Extinction rate of a population with one-way infection, drift and erosion

Each site of an infinite chain is empty (0) or holds a particle (1). Strings of adjacent sites change as follows:
1 → 0 at rate 1
10 → 11 at rate 0.25
01 → 10 at rate 1
10 → 00 and 01 → 00 at rate 0.5 each
Bound the gap α above the empty state: the supremum of the rates at which the mean particle number decays exponentially from every finite start.

Bounds are rounded outwards (lower ones down, upper ones up). Percentages come from the printed bounds.

Let [w] count the occurrences of a pattern w, with * for any site, and let a prime denote the expected rate of change. Empty sites can be eliminated, as in [10] = [1] − [11]. Then
[1]′ = −1.75[1] + 0.75[11]
[11]′ = 0.25[1] − 4.25[11] + 1.25[1*1] + 0.75[111]
[1*1]′ = 1.25[11] − 6[1*1] + 0.75[111] + 1.25[1**1] − 0.5[1*11] + 1.25[11*1]
[111]′ = 0.25[11] + 0.25[1*1] − 5.5[111] + 0.25[1*11] + [11*1] + 0.75[1111]

Lower bounds. These equations need not close. It is enough to find a combination F, at least a multiple of the particle number, with F′ ≤ −γF in every finite configuration; then α ≥ γ.
- F = [1] has F′ = −1.75[1] + 0.75[11]. On the configurations 1, 11, 101, 111, 1001, 1011, 1101, 1111, −F′/F is 1.75, 1.38, 1.75, 1.25, 1.75, 1.50, 1.50, 1.19. In general −F′ − F = 0.75[01] ≥ 0, so α ≥ 1.
- F = 3[1] + [11] has F′ = −5[1] − 2[11] + 1.25[1*1] + 0.75[111]. On the configurations 1, 11, 101, 111, 1001, 1011, 1101, 1111, −F′/F is 1.67, 1.71, 1.46, 1.55, 1.67, 1.58, 1.58, 1.47. In general −F′ − 1.25F = 1.25[001] + 2[011] ≥ 0, so α ≥ 1.25.
- F = 20[1] + 9[11] + 2[1*1] + 3[111] = 20[1] + 9[11] + 2[101] + 5[111] has F′ = −32.75[1] − 20[11] − 8.25[111] + 2.5[1**1] − 0.25[1*11] + 5.5[11*1] + 2.25[1111]. On the configurations 1, 11, 101, 111, 1001, 1011, 1101, 1111, −F′/F is 1.64, 1.74, 1.56, 1.77, 1.58, 1.63, 1.55, 1.69. In general −F′ − 1.47F = 0.14[1] + 0.71[001] + 0.88[111] + 2.5[0001] + 2.25[0011] + 0.27[0101] + 10[0111] + 7.73[1100] ≥ 0, so α ≥ 1.47.

Upper bounds. Ending the process once its particles span more than 3 sites only speeds the decay. The shapes 1, 11, 101, 111 then have the generator G = [[−2.25,0.25,0,0], [3,−4.25,1,0.25], [4,1,−6.5,0.25], [0,3,1,−5.25]]. The vector f = (12, 23, 16, 24) has −Gf = (21.25, 39.75, 27, 41) ≤ 1.78f, so α ≤ 1.78. Widths 2, 4, 6, 9, 12 with f optimized give 1.93, 1.698, 1.6653, 1.66065, 1.66044 (the last in 4 s).

An F with F′ ≥ −γF likewise gives α ≤ γ. Linear programs over the patterns up to each length, verified in integers, give:
length | α ≥ | α ≤ | seconds
1 | 1.00 | 1.750 | 0.2
2 | 1.25 | 1.678 | 0.2
3 | 1.49 | 1.6626 | 0.2
4 | 1.606 | 1.66069 | 0.2
5 | 1.643 | 1.66046 | 0.2
6 | 1.6547 | 1.66043 | 0.4
8 | 1.65974 | 1.66043 | 7

So 1.65974 ≤ α ≤ 1.66043, a width of 0.042% of the upper bound. Counts of single sites reach 60% of the upper bound.